A renormalized lower bound for a spin-½ chain with XXZ, ZXX, XYY, YYX and YIY terms

Each site n ∈ ℤ has a spin ½, with Pauli matrices Xₙ, Yₙ, Zₙ, and

H = Σₙ [XₙXₙ₊₁Zₙ₊₂ + ZₙXₙ₊₁Xₙ₊₂ − 2 (XₙYₙ₊₁Yₙ₊₂ + YₙYₙ₊₁Xₙ₊₂) − YₙYₙ₊₂].

Bound the ground-state energy per site, e, by consistent marginals that a matrix-product tensor compresses.

Bounds are rounded outwards (lower ones down, upper ones up). Gaps come from the printed numbers.

Take the matrix-product state with A(↑) = [[8, −8], [8, 7]] and A(↓) = [[12, 3], [−3, 0]]. On the entries 11, 12, 22 of a symmetric M, its transfer map M → ΣAMAᵀ is [[208, −56, 73], [28, −17, −56], [73, 112, 49]], with leading eigenvalue 236.20. Contracting with the left and right fixed points [[0.713, −0.015], [−0.015, 0.287]] and [[0.713, 0.015], [0.015, 0.287]] (shown rounded) gives ⟨XₙXₙ₊₁Zₙ₊₂⟩ = −0.3762, ⟨ZₙXₙ₊₁Xₙ₊₂⟩ = −0.3762, ⟨XₙYₙ₊₁Yₙ₊₂⟩ = 0.4480, ⟨YₙYₙ₊₁Xₙ₊₂⟩ = 0.4480 and ⟨YₙYₙ₊₂⟩ = 0.2861, so e ≤ −2.830. Bond dimension χ = 48 gives e ≤ −2.968. The best product state found has −2.272, which puts the correlation energy at about 0.696. Gaps to −2.968, in brackets below, are fractions of that.

Minimizing the energy over density matrices of a window whose left and right marginals agree gives e ≥ −4.791 on 3 sites (262%), −3.702 on 4 (105%), −3.125 on 5 (23%), −3.099 on 6 (19%) and −3.080 on 7 (16%), the last in 2 s.

Beyond six sites, keep only ω = (1⊗W⊗1)ρ(1⊗W⊗1)ᵀ, of side 4χ², where W sends the inner spins to the product of their matrices: ↑↑ → [[0, −120], [120, −15]], ↑↓ → [[120, 24], [75, 24]], ↓↑ → [[120, −75], [−24, 24]], ↓↓ → [[135, 36], [−36, −9]], and so on. If R and L multiply in one more spin's matrix on the right and on the left, the next length's ω′ ⪰ 0 has tr_right ω′ = (1⊗R)ω(1⊗R)ᵀ and tr_left ω′ = (L⊗1)ω(L⊗1)ᵀ. The true state meets all these conditions whatever the tensor, so each entry below is a lower bound on e. A column ends when it stalls, closes the gap or grows costly.

sites | side of ρ | the tensor above | a χ = 3 tensor with energy −2.912 | a χ = 4 tensor with energy −2.939
8 | 256 | −3.039 (10%), 0.2 s | −3.018 (7.2%), 0.6 s | −3.005 (5.3%), 3 s
12 | 4096 | −3.028 (8.6%), 0.3 s | −3.006 (5.5%), 1 s | −2.988 (2.9%), 12 s
16 | 65536 | −3.026 (8.3%), 0.4 s | −3.004 (5.2%), 3 s | −2.985 (2.4%), 24 s
24 | 2²⁴ | −3.026 (8.3%), 0.7 s | −3.004 (5.2%), 4 s | −2.984 (2.3%), 48 s

Compression leaves a gap of 0.016 at best in this table, 7.0 times smaller than the 0.112 of seven full sites. A random χ = 2 tensor gives −3.098 (19%) on 12 sites. Altogether −2.984 ≤ e ≤ −2.968. The lower bound comes from the table's entry for 24 sites and χ = 4, and the upper from the state with χ = 48, by separate certificates that are not printed.

uncertified mean | optimum on 24 sites, χ = 4 | a trial state of large χ
XₙXₙ₊₁Zₙ₊₂ | −0.3851 | −0.3940
ZₙXₙ₊₁Xₙ₊₂ | −0.3851 | −0.3940
XₙYₙ₊₁Yₙ₊₂ | 0.4625 | 0.4572
YₙYₙ₊₁Xₙ₊₂ | 0.4625 | 0.4572
YₙYₙ₊₂ | 0.3635 | 0.3518